(s + p)⊗t₁ᵤ pseudo-Jahn–Teller model with a state-dependent frequency and anharmonicity: lowest level of a sector

A level |s⟩ (σz = −1) and three degenerate levels |i⟩ (σz = +1) are mixed by three degenerate vibrations aᵢ. Their number of quanta, N = Σaᵢ†aᵢ, has no cut-off, and in units of one quantum
H = N + 0.1σz − 0.1σzN + 0.5N(N − 1) + 0.8Σᵢ(|s⟩⟨i| + |i⟩⟨s|)(aᵢ + aᵢ†).
Enclose the lowest energy E among the states that H connects to |s⟩ with no quanta.

Bounds are rounded outwards (lower ones down, upper ones up). Gaps, misses and percentage errors come from the printed numbers.

Rotations and reflections leave one state for each N: (Σaᵢ†²)ʲ on the starting state for N = 2j, and Σaᵢ†|i⟩⟨s| on that for N = 2j+1. Raising an |s⟩ state gives Σaᵢaᵢ† = N + 3 as the squared norm, and lowering it gives N. In this chain d(n) = ⟨n|H|n⟩ and β(n) = ⟨n−1|H|n⟩², counting sites from 0.
d(2j) = 2j − 0.1 + 0.1(2j) + 0.5(2j)(2j−1) = 2j² + 1.2j − 0.1, β(2j) = 0.64(2j).
d(2j+1) = (2j+1) + 0.1 − 0.1(2j+1) + 0.5(2j+1)(2j) = 2j² + 2.8j + 1, β(2j+1) = 0.64(2j+3).
Thus d = −0.1, 1, 3.1, 5.8, 10.3, 14.6, 21.5, 27.4, … and β = 0, 1.92, 1.28, 3.2, 2.56, 4.48, 3.84, 5.76, ….

For any weight q > 0, a link can lower the energy by at most qψ(n)² + (β/q)ψ(n−1)², by a completed square. So H ≥ diag R, with R(n) = d(n) − q(n) − β(n+1)/q(n+1) and q(0) = 0. The weights q(2j) = 1.6(2j) and q(2j+1) = 0.625(2j+3) give
R(2j) = 2j² + 1.2j − 0.1 − 1.6(2j) − 1.024 = 2j² − 2j − 1.124,
R(2j+1) = 2j² + 2.8j + 1 − 0.625(2j+3) − 0.4 = 2j² + 1.55j − 1.275.
So R = −1.124, −1.275, −1.124, 2.275, 2.876, … and E ≥ R(1) = −1.275.

Now keep sites 0 to 4 exact. For the tail, q(2j) = 2.5(2j) and q(2j+1) = 1.25(2j+3) give
R(2j) = 2j² + 1.2j − 0.1 − 2.5(2j) − 0.512 = 2j² − 3.8j − 0.612,
R(2j+1) = 2j² + 2.8j + 1 − 1.25(2j+3) − 0.256 = 2j² + 0.3j − 3.006.
Beyond site 4, R(n) ≥ R(5) = 5.594 ≥ x = −1.158, so there the pivots of H − x, eliminated inwards by p(n) = d(n) − x − β(n+1)/p(n+1), are at least q(n). From q(5) = 8.75, rounding down:
p(4): 11.458 − 4.48/8.75 → 10.946
p(3): 6.958 − 2.56/10.946 → 6.724
p(2): 4.258 − 3.2/6.724 → 3.782
p(1): 2.158 − 1.28/3.782 → 1.819
p(0): 1.058 − 1.92/1.819 → 0.002
All are positive, so E ≥ −1.158. The state ψ = (50, −38, 11, −3) has Σψ² = 4074 and Σdψ² = −250 + 1444 + 375.1 + 52.2 = 1621.3, and the links subtract 2(1900√1.92 + 418√1.28 + 33√3.2) ≥ 6329.3, so ⟨H⟩ ≤ (1621.3 − 6329.3)/4074 ≤ −1.155.

The coupling lowers the level by S = d(0) − E ≈ 1.06. Each row is a separate certificate, whose pivots keep more digits than the worked ones.
last site kept | lower (pivots) | upper (chain cut there) | gap/S | time
1 | −2.42 (tail) | −1.04 | 1.3 | 3 ms
2 | −1.158 | −1.142 | 0.015 | 3 ms
3 | −1.15634 | −1.15578 | 5.3e-4 | 3 ms
4 | −1.156288 | −1.156264 | 2.3e-5 | 3 ms
5 | −1.15627700 | −1.15627678 | 2.1e-7 | 4 ms
6 | −1.1562769284 | −1.1562769250 | 3.2e-9 | 4 ms
(tail): set by the least R further out.

The bound −1.275 misses by 11% of S, of which 89% is ⟨R⟩ − R(1) and 11% the dropped squares. Uncertified, ⟨N⟩ ≈ 0.426 and ⟨σz⟩ ≈ −0.285.

Second-order perturbation theory about site 0 gives −0.1 − 1.92/1.1 ≈ −1.845, which is too low by 65% of S. Fourth order adds (1.92/1.1²)(1.92/1.1 − 1.28/3.2) ≈ 2.135, and the sum, 0.290, is too high by 136% of S.

With the couplings scaled by λ, new round weights, and the miss and S taken from each row's upper bound:
λ | bound from the least R | E | its miss/S
0.25 | −0.2250 | [−0.2020, −0.2019] | 23%
0.5 | −0.5000 | [−0.4531, −0.4530] | 13%
1.5 | −2.150 | [−1.990, −1.989] | 8.5%
2 | −3.300 | [−2.907, −2.906] | 14%
3 | −5.630 | [−4.947, −4.946] | 14%